Bounding H² instead of H: five Pauli strings on four qubits

Each site has a spin ½ with Pauli matrices X, Y, Z, and a string is a product of these. Enclose the lowest eigenvalue E₀ of
  (a) H = −2Z₁X₃ + 2Y₂X₃ + 2Z₂X₄ + Z₂Z₄ − X₂X₃X₄
  (b) H = −2Z₁X₃ − 2Y₂X₃ + Z₂X₄ − 3Z₂Z₄ + 4X₂X₃X₄
  (c) H = 3Z₁X₃ + 3Y₂X₃ − 2Z₂X₄ + Z₂Z₄ − 3X₂X₃X₄

Bounds, including intermediate ones, are rounded outwards (lower ones down, upper ones up). Percentages come from the rounded numbers as printed.

(a) A sum Σ aP of mutually anticommuting strings squares to Σ a², so it is at least −√(Σ a²). Splitting the terms into such groups,
  2Y₂X₃ + 2Z₂X₄ − X₂X₃X₄ ≥ −√(4 + 4 + 1) = −3
  −2Z₁X₃ + Z₂Z₄ ≥ −3 (term by term)
and E₀ ≥ −6.

In H², only commuting pairs leave cross terms:
  2(−2Z₁X₃)(2Y₂X₃) = −8Z₁Y₂
  2(−2Z₁X₃)(2Z₂X₄) = −8Z₁Z₂X₃X₄
  2(−2Z₁X₃)(Z₂Z₄) = −4Z₁Z₂X₃Z₄
  2(−2Z₁X₃)(−X₂X₃X₄) = 4Z₁X₂X₄
  2(Z₂Z₄)(−X₂X₃X₄) = 2Y₂X₃Y₄
So H² = 14 − 8Z₁Y₂ − 8Z₁Z₂X₃X₄ − 4Z₁Z₂X₃Z₄ + 4Z₁X₂X₄ + 2Y₂X₃Y₄.

Grouping again,
  −8Z₁Y₂ + 4Z₁X₂X₄ − 8Z₁Z₂X₃X₄ ≤ √(64 + 16 + 64) = 12
  −4Z₁Z₂X₃Z₄ + 2Y₂X₃Y₄ ≤ 6 (term by term)
Thus H² ≤ 32 and E₀ ≥ −4√2 ≥ −5.6569.

Squaring once more helps. B = H² − 14 has B² = 164 − 32Z₁X₃Y₄ − 32Z₁X₂Z₄ + 32Y₂X₃Y₄ + 16Z₁X₂X₄ − 16Z₁Z₂X₃Z₄, where
  −32Z₁X₂Z₄ − 16Z₁Z₂X₃Z₄ − 32Z₁X₃Y₄ ≤ √(1024 + 256 + 1024) = 48
  16Z₁X₂X₄ + 32Y₂X₃Y₄ ≤ 48 (term by term)
so B ≤ 2√65 and E₀ ≥ −5.4886.

For an upper bound, take these blocks side by side (unnormalized, with Z = 1 on ↑):
  |↓↑⟩ − |↓↓⟩ on sites 1 and 3, with ⟨X₃⟩ = −1, ⟨Z₁X₃⟩ = 1
  (1 − i)|↑↑⟩ − 3|↑↓⟩ + 3|↓↑⟩ + (1 − i)|↓↓⟩ on sites 2 and 4, with ⟨Y₂⟩ = 6/11, ⟨X₂X₄⟩ = ⟨Z₂Z₄⟩ = −7/11, ⟨Z₂X₄⟩ = −6/11
A term's mean is the product of its parts' means in the blocks. This gives ⟨H⟩ = −2 + 2·(6/11)·(−1) + 2·(−6/11) − 7/11 − (−7/11)·(−1) = −60/11 ≤ −5.4545.

Hence −5.4886 ≤ E₀ ≤ −5.4545, a gap of 0.63% of the trial energy's depth below the spectrum's mean (at 0). Numerically (uncertified) E₀ ≈ −5.4641, so the lower bound has 72% of the slack.

(b) Grouping the terms,
  −2Y₂X₃ + Z₂X₄ + 4X₂X₃X₄ ≥ −√(4 + 1 + 16) = −√21
  −2Z₁X₃ − 3Z₂Z₄ ≥ −5 (term by term)
and E₀ ≥ −5 − √21 ≥ −9.5826.

The cross terms are
  2(−2Z₁X₃)(−2Y₂X₃) = 8Z₁Y₂
  2(−2Z₁X₃)(Z₂X₄) = −4Z₁Z₂X₃X₄
  2(−2Z₁X₃)(−3Z₂Z₄) = 12Z₁Z₂X₃Z₄
  2(−2Z₁X₃)(4X₂X₃X₄) = −16Z₁X₂X₄
  2(−3Z₂Z₄)(4X₂X₃X₄) = 24Y₂X₃Y₄
So H² = 34 + 8Z₁Y₂ − 4Z₁Z₂X₃X₄ + 12Z₁Z₂X₃Z₄ − 16Z₁X₂X₄ + 24Y₂X₃Y₄.

Grouping again,
  8Z₁Y₂ − 16Z₁X₂X₄ − 4Z₁Z₂X₃X₄ ≤ √(64 + 256 + 16) = 4√21
  12Z₁Z₂X₃Z₄ + 24Y₂X₃Y₄ ≤ 36 (term by term)
Thus H² ≤ 70 + 4√21 and E₀ ≥ −9.3985.

Squaring once more helps. B = H² − 34 has B² = 1056 + 384Z₁X₃Y₄ − 192Z₁X₂Z₄ + 384Y₂X₃Y₄ − 576Z₁X₂X₄ + 768Z₁Z₂X₃Z₄, where
  −192Z₁X₂Z₄ + 768Z₁Z₂X₃Z₄ + 384Z₁X₃Y₄ ≤ √(36864 + 589824 + 147456) = 192√21
  −576Z₁X₂X₄ + 384Y₂X₃Y₄ ≤ 960 (term by term)
so B ≤ 53.8132 and E₀ ≥ −9.3709.

For an upper bound, take these blocks side by side:
  |↑↑⟩ + |↑↓⟩ on sites 1 and 3, with ⟨X₃⟩ = ⟨Z₁X₃⟩ = 1
  7|↑↑⟩ + i|↑↓⟩ + i|↓↑⟩ − 7|↓↓⟩ on sites 2 and 4, with ⟨Y₂⟩ = 7/25, ⟨X₂X₄⟩ = −24/25, ⟨Z₂X₄⟩ = 0, ⟨Z₂Z₄⟩ = 24/25
This gives ⟨H⟩ = −2 − 2·(7/25) − 3·(24/25) + 4·(−24/25) = −9.28.

Hence −9.3709 ≤ E₀ ≤ −9.28, a gap of 0.98% of the trial energy's depth below the spectrum's mean (at 0). Numerically E₀ ≈ −9.3485, so the upper bound has 75% of the slack.

(c) Grouping the terms,
  3Y₂X₃ − 2Z₂X₄ − 3X₂X₃X₄ ≥ −√(9 + 4 + 9) = −√22
  3Z₁X₃ + Z₂Z₄ ≥ −4 (term by term)
and E₀ ≥ −4 − √22 ≥ −8.6905.

The cross terms are
  2(3Z₁X₃)(3Y₂X₃) = 18Z₁Y₂
  2(3Z₁X₃)(−2Z₂X₄) = −12Z₁Z₂X₃X₄
  2(3Z₁X₃)(Z₂Z₄) = 6Z₁Z₂X₃Z₄
  2(3Z₁X₃)(−3X₂X₃X₄) = −18Z₁X₂X₄
  2(Z₂Z₄)(−3X₂X₃X₄) = 6Y₂X₃Y₄
So H² = 32 + 18Z₁Y₂ − 12Z₁Z₂X₃X₄ + 6Z₁Z₂X₃Z₄ − 18Z₁X₂X₄ + 6Y₂X₃Y₄.

Grouping again,
  18Z₁Y₂ − 18Z₁X₂X₄ − 12Z₁Z₂X₃X₄ ≤ √(324 + 324 + 144) = 6√22
  6Z₁Z₂X₃Z₄ + 6Y₂X₃Y₄ ≤ 12 (term by term)
Thus H² ≤ 44 + 6√22 and E₀ ≥ −8.4937.

Squaring once more helps. B = H² − 32 has B² = 864 + 216Z₁X₃Y₄ − 144Z₁X₂Z₄ + 216Y₂X₃Y₄ − 72Z₁X₂X₄ + 216Z₁Z₂X₃Z₄, where
  −144Z₁X₂Z₄ + 216Z₁Z₂X₃Z₄ + 216Z₁X₃Y₄ ≤ √(20736 + 46656 + 46656) = 72√22
  −72Z₁X₂X₄ + 216Y₂X₃Y₄ ≤ 288 (term by term)
so B ≤ 38.5968 and E₀ ≥ −8.4022.

For an upper bound, take these blocks side by side:
  |↓↑⟩ + |↓↓⟩ on sites 1 and 3, with ⟨X₃⟩ = 1, ⟨Z₁X₃⟩ = −1
  (1 + 2i)|↑↑⟩ + 6|↑↓⟩ + 6|↓↑⟩ + (−1 − 2i)|↓↓⟩ on sites 2 and 4, with ⟨Y₂⟩ = −24/41, ⟨X₂X₄⟩ = 31/41, ⟨Z₂X₄⟩ = 12/41, ⟨Z₂Z₄⟩ = −31/41
This gives ⟨H⟩ = 3·(−1) + 3·(−24/41) − 2·(12/41) − 31/41 − 3·(31/41) = −343/41 ≤ −8.3658.

Hence −8.4022 ≤ E₀ ≤ −8.3658, a gap of 0.44% of the trial energy's depth below the spectrum's mean (at 0). Numerically E₀ ≈ −8.3852, so the upper bound has 53% of the slack.